Contact wells on a line

(a) A particle on the line has H = −d²/dx² − Σgᵢδ(x − xᵢ) (ħ²/2m = 1), with g = (−3/2, 1/2, 1/2, 3) at the points 0, 2, 3, 4. Enclose the lowest energy E₀.
(b) As in (a), with g = (−3/2, 1/2, 3, 3).

Bounds are rounded outwards (lower ones down, upper ones up). Gaps and percentages come from the rounded numbers as printed.

(a) At fixed values v on the wells, the least ∫(ψ′² + κ²ψ²) is κv·Mv. A stretch of length L adds coth κL to M's diagonal at both ends and −1/sinh κL between them, and a half-line adds 1. So E₀ ≥ −κ² exactly when κM − diag g ≥ 0, and as no off-diagonal entry is positive it is enough that κ(Mv)ᵢ ≥ gᵢvᵢ for one positive v. Rational e^κ makes M rational.

κ = ln 6 gives (coth, 1/sinh) = (37/35, 12/35) for L = 1 and (1297/1295, 72/1295) for L = 2. With v = (1, 1, 1, 1),
  (72/37) ln 6 ≥ −3/2, as (Mv)₁ = 2592/1295 − 72/1295 = 72/37
  (430/259) ln 6 ≥ 1/2, as (Mv)₂ = −72/1295 + 2666/1295 − 12/35 = 430/259
  (10/7) ln 6 ≥ 1/2, as (Mv)₃ = −12/35 + 74/35 − 12/35 = 10/7
  (12/7) ln 6 ≥ 3, as (Mv)₄ = −12/35 + 72/35 = 12/7
so E₀ ≥ −ln²6 > −3.22.

κ = ln 5 gives (coth, 1/sinh) = (13/12, 5/12) for L = 1 and (313/312, 25/312) for L = 2. With v = (1, 1, 1, 2),
  (25/13) ln 5 ≥ −3/2, as (Mv)₁ = 625/312 − 25/312 = 25/13
  (62/39) ln 5 ≥ 1/2, as (Mv)₂ = −25/312 + 217/104 − 5/12 = 62/39
  (11/12) ln 5 ≥ 1/2, as (Mv)₃ = −5/12 + 13/6 − 5/6 = 11/12
  (15/4) ln 5 ≥ 6, as (Mv)₄ = −5/12 + 25/6 = 15/4
so E₀ ≥ −ln²5 > −2.60.

κ = ln(9/2) gives (coth, 1/sinh) = (85/77, 36/77) for L = 1 and (6577/6545, 648/6545) for L = 2. Then v = (0, 0, 1, 4) has Mv = (0, −36/77, 26/77, 612/77), and κv·Mv = (26/77 + 2448/77) ln(9/2) < 1/2 + 48 = Σgv². So E₀ ≤ −ln²(9/2) < −2.26.

So −2.60 ≤ E₀ ≤ −2.26, a gap of 15% of |E₀|. Numerically (uncertified) E₀ ≈ −2.296. On the same scale the lower bounds −3.22 and −2.60 miss it by 40% and 13%, and the upper by 1.6%.

(b) κ = ln 8 gives (coth, 1/sinh) = (65/63, 16/63) for L = 1 and (4097/4095, 128/4095) for L = 2. With v = (1, 1, 1, 1),
  (128/65) ln 8 ≥ −3/2, as (Mv)₁ = 8192/4095 − 128/4095 = 128/65
  (1022/585) ln 8 ≥ 1/2, as (Mv)₂ = −128/4095 + 2774/1365 − 16/63 = 1022/585
  (14/9) ln 8 ≥ 3, as (Mv)₃ = −16/63 + 130/63 − 16/63 = 14/9
  (16/9) ln 8 ≥ 3, as (Mv)₄ = −16/63 + 128/63 = 16/9
so E₀ ≥ −ln²8 > −4.33.

κ = ln 6 gives (coth, 1/sinh) = (37/35, 12/35) for L = 1 and (1297/1295, 72/1295) for L = 2. With v = (1, 1, 4, 4),
  (72/37) ln 6 ≥ −3/2, as (Mv)₁ = 2592/1295 − 72/1295 = 72/37
  (818/1295) ln 6 ≥ 1/2, as (Mv)₂ = −72/1295 + 2666/1295 − 48/35 = 818/1295
  (236/35) ln 6 ≥ 12, as (Mv)₃ = −12/35 + 296/35 − 48/35 = 236/35
  (48/7) ln 6 ≥ 12, as (Mv)₄ = −48/35 + 288/35 = 48/7
so E₀ ≥ −ln²6 > −3.22.

κ = ln(11/2) gives (coth, 1/sinh) = (125/117, 44/117) for L = 1 and (14657/14625, 968/14625) for L = 2. Then v = (0, 0, 1, 1) has Mv = (0, −44/117, 206/117, 22/13), and κv·Mv = (206/117 + 22/13) ln(11/2) < 3 + 3 = Σgv². So E₀ ≤ −ln²(11/2) < −2.90.

So −3.22 ≤ E₀ ≤ −2.90, a gap of 10% of |E₀|. Numerically (uncertified) E₀ ≈ −3.106. On the same scale the lower bounds −4.33 and −3.22 miss it by 39% and 3.7%, and the upper by 6.6%.